Four strictly correlated dipoles in a row of two Gaussian dots

On a continuous line, the density ρ is a sum of normalized peaks, with weights 2.25 for exp(−0.5x²) and 1.75 for exp(−(x − 4)²). Pairs at distance d repel with w = 1/d³. V is the least mean repulsion of any plan, a joint distribution of the four positions with density ρ.

Bounds on the repulsion are rounded outwards (lower ones down, upper ones up), but the terms of a sum to the nearest. Gaps come from the printed numbers.

Let N(x) be the mean number to the left of x. For falling, convex w, Seidl's plan is optimal (Colombo, De Pascale and Di Marino): draw t uniformly from (0, 1), and put the dipoles where N(x) = t, t + 1, t + 2 and t + 3. It keeps the count in every interval as steady as whole numbers allow. Here the dipoles' territories meet at x = −0.14, 1.22 and 3.87.

To bound its energy, cut t into K equal slices. Since w is convex, a pair's mean repulsion in a slice is at least w at its mean distance (Jensen), and at most the chord of w there, drawn across all distances that the positions' ranges allow (w at the least, if they are unbounded). For K = 5, with the chords from unrounded positions:
t | ranges of the positions | mean positions | repulsion ≥ | ≤
0 to 0.2 | −∞ to −1.35, −0.14 to 0.08, 1.22 to 1.98, 3.87 to 4.08 | −1.81, −0.03, 1.53, 3.97 | 0.177 + 0.027 + 0.005 + 0.263 + 0.016 + 0.069 ≥ 0.55 | 1.18
0.2 to 0.4 | −1.35 to −0.92, 0.08 to 0.31, 1.98 to 3.04, 4.08 to 4.29 | −1.12, 0.20, 2.63, 4.18 | 0.435 + 0.019 + 0.007 + 0.070 + 0.016 + 0.269 ≥ 0.81 | 1.35
0.4 to 0.6 | −0.92 to −0.62, 0.31 to 0.56, 3.04 to 3.41, 4.29 to 4.53 | −0.768, 0.432, 3.239, 4.402 | 0.579 + 0.016 + 0.007 + 0.045 + 0.016 + 0.636 ≥ 1.29 | 1.80
0.6 to 0.8 | −0.62 to −0.37, 0.56 to 0.84, 3.41 to 3.66, 4.53 to 4.85 | −0.494, 0.694, 3.537, 4.677 | 0.596 + 0.015 + 0.007 + 0.044 + 0.016 + 0.675 ≥ 1.35 | 1.86
0.8 to 1 | −0.37 to −0.14, 0.84 to 1.22, 3.66 to 3.87, 4.85 to ∞ | −0.25, 1.02, 3.77, 5.20 | 0.488 + 0.015 + 0.006 + 0.048 + 0.014 + 0.342 ≥ 0.91 | 1.84

Averaging over the slices, with the last upper bound standing for V in gap/V:
K | V ≥ | V ≤ | gap/V | time
1 | 0.78 | no bound | – | 0.01 s
2 | 0.87 | 8.66 | 765% | 0.01 s
5 | 0.982 | 1.606 | 61% | 0.03 s
20 | 1.015 | 1.053 | 3.7% | 0.1 s
100 | 1.01794 | 1.01975 | 0.18% | 0.5 s
500 | 1.018086 | 1.018199 | 0.011% | 2 s

The dual certificate is the Kantorovich potential u, whose slope at x is the leftward force from the other dipoles when one is at x. With u(−∞) = 0, uncertified and from unrounded positions:
x | ρ | N(x) | the others | u′ | u
−2.5 | 0.039 | 0.014 | −0.1, 1.3, 3.9 | 0.11 | 0.10
−2 | 0.12 | 0.051 | −0.1, 1.4, 3.9 | 0.25 | 0.18
−1.5 | 0.29 | 0.150 | 0.0, 1.7, 4.0 | 0.58 | 0.38
−1 | 0.54 | 0.357 | 0.3, 2.9, 4.2 | 1.20 | 0.82
−0.5 | 0.79 | 0.694 | 0.7, 3.5, 4.7 | 1.54 | 1.54
0 | 0.90 | 1.125 | −1.6, 1.6, 4.0 | 0.01 | 2.07
0.5 | 0.79 | 1.556 | −0.7, 3.3, 4.5 | −1.47 | 1.58
1 | 0.54 | 1.893 | −0.3, 3.8, 5.1 | −1.12 | 0.89
1.5 | 0.29 | 2.100 | −1.7, 0.0, 4.0 | −0.50 | 0.49
2 | 0.14 | 2.203 | −1.3, 0.1, 4.1 | −0.09 | 0.35
2.5 | 0.14 | 2.266 | −1.2, 0.2, 4.1 | 0.30 | 0.40
3 | 0.37 | 2.385 | −1.0, 0.3, 4.3 | 1.09 | 0.72
3.5 | 0.77 | 2.669 | −0.5, 0.6, 4.6 | 1.83 | 1.51
4 | 0.99 | 3.125 | −1.6, 0.0, 1.6 | −0.10 | 1.94
4.5 | 0.77 | 3.580 | −0.6, 0.5, 3.4 | −1.91 | 1.44
5 | 0.36 | 3.862 | −0.3, 0.9, 3.7 | −1.16 | 0.61
5.5 | 0.10 | 3.970 | −0.2, 1.2, 3.8 | −0.41 | 0.25

Moving the peaks, with their shapes fixed (K = 200):
centres | V ≥ | V ≤
0, 2 | 2.61323 | 2.61401
0, 3 | 1.27106 | 1.27162
0, 6 | 0.94071 | 0.94132
0, 8 | 0.92773 | 0.92839